The transverse-field Ising model on a polyhedron of 12 triangles and 6 quadrilaterals, at Γ = 1

With Pauli matrices on 14 sites, H = C − Γ Σ Xᵢ and C = Σ J ZᵢZⱼ over 30 bonds:
J = 1 on the path 1–2–…–13, 1–4, 1–6, 2–4, 2–6, 2–7, 2–13, 3–12, 4–11, 4–12, 5–10, 6–8, 6–9, 8–10, 8–13, 8–14, 10–12, 10–14, 12–14
Bound the lowest energy E₀.

Bounds are rounded outwards (lower ones down, upper ones up), and the values g(b) are rounded down before they are summed. Errors come from the printed bounds.

C is least, −18, in 4 configurations, such as {1,2,5,8,9,11,12} down, which frustrates 1–2, 3–4, 6–7, 8–9, 10–14, 11–12. So −18 − 14×1 = −32 ≤ E₀ ≤ −18. Give each site half of its bonds' energy, of size at most ½Σ|J|. Xᵢ anticommutes with that, so E₀ ≥ −8×√(1² + 1.5²) − 6×√(1² + 3²) ≥ −33.396. That ignores frustration. Sharing out only 0.35C, and bounding the rest by C's minimum, E₀ ≥ −0.65×18 − 8×√(1² + 0.525²) − 6×√(1² + 1.05²) ≥ −29.436.

No off-diagonal element is positive, so E₀ ≥ min Hψ/ψ over configurations, for any ψ > 0 (Barta). Take ψ = r^(C/2) with r = 0.744. If flipping site i raises C by 2bᵢ, then Hψ/ψ = Σ g(bᵢ) with g(b) = −b/2 − 0.744ᵇ, which is at least −3.17 at b = 6, −2.307 at 4, −1.912 at 3, −1.554 at 2, −1.244 at 1, −1 at 0, −0.845 at −1, −0.807 at −2, −0.929 at −3, −1.264 at −4, −2.897 at −6. The worst configuration at 7 of the 21 values of C:
C | configurations | down spins of the worst | Hψ/ψ
−18 | 4 | {1,2,5,8,9,11,12} | 6g(4) + 2g(3) + 6g(1) ≥ −25.13
−16 | 12 | {1,2,5,8,9,12} | g(6) + 3g(4) + 2g(3) + 2g(2) + 5g(1) + g(−1) ≥ −24.088
−14 | 54 | {1,2,5,8,12} | 2g(6) + g(4) + 2g(3) + 2g(2) + 4g(1) + g(0) + 2g(−1) ≥ −23.245
−4 | 2196 | {1,2,5,8,9} | 3g(4) + g(3) + 4g(1) + 2g(0) + 2g(−1) + g(−3) + g(−6) ≥ −21.325
2 | 2046 | {2,4,6} | 2g(4) + g(3) + g(2) + 3g(1) + 3g(−1) + g(−3) + 2g(−4) + g(−6) ≥ −20.701
10 | 486 | {2,4} | 2g(4) + 2g(1) + 4g(−1) + 2g(−3) + 2g(−4) + 2g(−6) ≥ −20.662
30 | 2 | {} | 8g(−3) + 6g(−6) ≥ −24.814
The other 14 values of C give at least −22.601, so Barta's bound is E₀ ≥ −25.13.

The eigenvector certifies −21.74702 ≤ E₀ ≤ −21.74701. It has mean X ≈ 0.50, and weight ≈ 0.28 on the 4 minima of C. Optimized Barta and Rayleigh bounds, with sizes counted after symmetry, and errors from that upper end relative to the 3.74701 that it gains below −18:
  log ψ ∝ C (1 parameter): −25.110 (90%) and −21.000 (20%)
  a weight per bond (4 parameters): −23.680 (52%) and −21.486 (7.0%)
  + ZᵢZⱼ at distance 2 (11 parameters): −22.257 (14%) and −21.658 (2.4%)
  + all ZᵢZⱼ (15 parameters): −22.159 (11%) and −21.671 (2.0%)
  + any function of each bᵢ (21 parameters, 0.1 s): −21.955 (5.6%) and −21.714 (0.88%)
Minimizing ⟨H⟩ subject only to ⟨O†O⟩ ≥ 0 needs no enumeration. It gives −22.820 (29%; 48 moments) with O spanned by 1 and single Paulis, −22.624 (23%; 115 moments) with bond ZZ too and −21.795 (1.3%; 835 moments, 1 s) with all bond strings.

The two simple lower bounds at other fields, each retuned, with wC shared out among the sites and the rest bounded by C's minimum:
Γ | w | anticommutation ≥ | r | Barta ≥ | E₀ ≤
0.25 | 0.1 | −20.88 | 0.582 | −19.15 | −18.25
3 | 1 | −52.29 | 0.8701 | −47.94 | −44.29
10 | 1 | −143.54 | 0.9535 | −142.15 | −140.71